An image state outside a dielectric

The image charge is 0.5, and its plane lies β = 8 behind the wall, so v = 0.125/(z + 8). In atomic units H = −½ d²/dz² + V on the continuum z > 0, with a hard wall at 0 and V = −v. Enclose E, the second level.

Bounds are rounded outwards (lower ones down, upper ones up), and coefficients so as to lower each tangent and raise the parabola. Gaps and percentages come from the printed numbers.

Near 0, v ≈ 1/64 − (1/512)z, and far out v ≈ 0.125/z − 1/z². Since V ≥ −0.125/z, the Coulomb level with one node, n = 2, gives E ≥ −0.125²/(2·2²) = −1/512. V is convex in 1/z, so it lies above its tangent at z = 45, −0.000356 − 0.09012/z. Hence E ≥ −0.000356 − 0.09012²/(2·2²) ≥ −0.001372. V is concave in z², so it lies below the parabola −0.001553 + 0.00000004081z² that touches at z = 110. Its frequency is ω = √0.00000008162, so E ≤ −0.001553 + 3.5ω ≤ −0.000553.

Some values, each from the unrounded v:
z | z·v | V | tangent | parabola
2 | 0.0250 | −0.0125 | −0.0454 | −0.00155
8 | 0.0625 | −0.00781 | −0.0116 | −0.00155
20 | 0.0893 | −0.00446 | −0.00486 | −0.00154
40 | 0.104 | −0.00260 | −0.00261 | −0.00149
60 | 0.110 | −0.00184 | −0.00186 | −0.00141
80 | 0.114 | −0.00142 | −0.00148 | −0.00129
100 | 0.116 | −0.00116 | −0.00126 | −0.00114
200 | 0.120 | −6.01e-4 | −8.07e-4 | 7.94e-5
400 | 0.123 | −3.06e-4 | −5.81e-4 | 0.00498

Temple's E ≥ ⟨H⟩ − variance/(ρ − ⟨H⟩) needs a floor ρ under all but two levels. The tangent at z = 86, with n = 3, gives −0.000114 − 0.1047²/(2·3²) ≥ −0.000724. That is used as ρ.

Lehmann's and Ritz's bounds from z (1 + αz)exp(−αz), with a geometric sequence of α chosen afresh in each row. The moments (uncertified) are Ritz's, and the variance is that of the mixture with the highest Temple bound. Gaps are relative to the binding at the best upper bound.
functions | first α | ratio | ⟨z⟩ | ⟨v⟩ | variance | lower | upper | gap/binding | seconds, given the α
2 | 0.046 | 1.3 | 75.3 | 0.00191 | 6.9e-9 | −0.001104 | −0.001084 | 0.018 | 0.01
3 | 0.039 | 1.5 | 80.4 | 0.00181 | 1.2e-9 | −0.0010899 | −0.0010865 | 0.0031 | 0.02
4 | 0.04 | 1.5 | 79.6 | 0.00182 | 2.6e-10 | −0.00108753 | −0.00108697 | 5.2e-4 | 0.02
6 | 0.04 | 1.3 | 78.9 | 0.00183 | 8.0e-11 | −0.00108732 | −0.00108717 | 1.4e-4 | 0.03
9 | 0.04 | 1.2 | 78.9 | 0.00183 | 3.1e-13 | −0.00108719869 | −0.00108719783 | 7.9e-7 | 0.04

So −0.00108719869 ≤ E ≤ −0.00108719783. Half of the variance comes from z < 13 with two functions, and from z < 8.2 with 9. Relative to the binding energy, the earlier lower bounds fall short of the best upper one by 80% (Coulomb) and 26% (tangent). The state is bound by about 29.6 meV, 4.2 nm above the wall on average.

Varying β:
β | tangent | parabola | lower | upper
2.8 | −0.001682 | −0.000603 | −0.0014219 | −0.0014218
5.6 | −0.001494 | −0.000574 | −0.0012069 | −0.0012068
8 | −0.001372 | −0.000553 | −0.0010872 | −0.0010871
11.2 | −0.001245 | −0.000526 | −0.0009723 | −0.0009722
22.4 | −0.000963 | −0.000457 | −0.0007405 | −0.0007404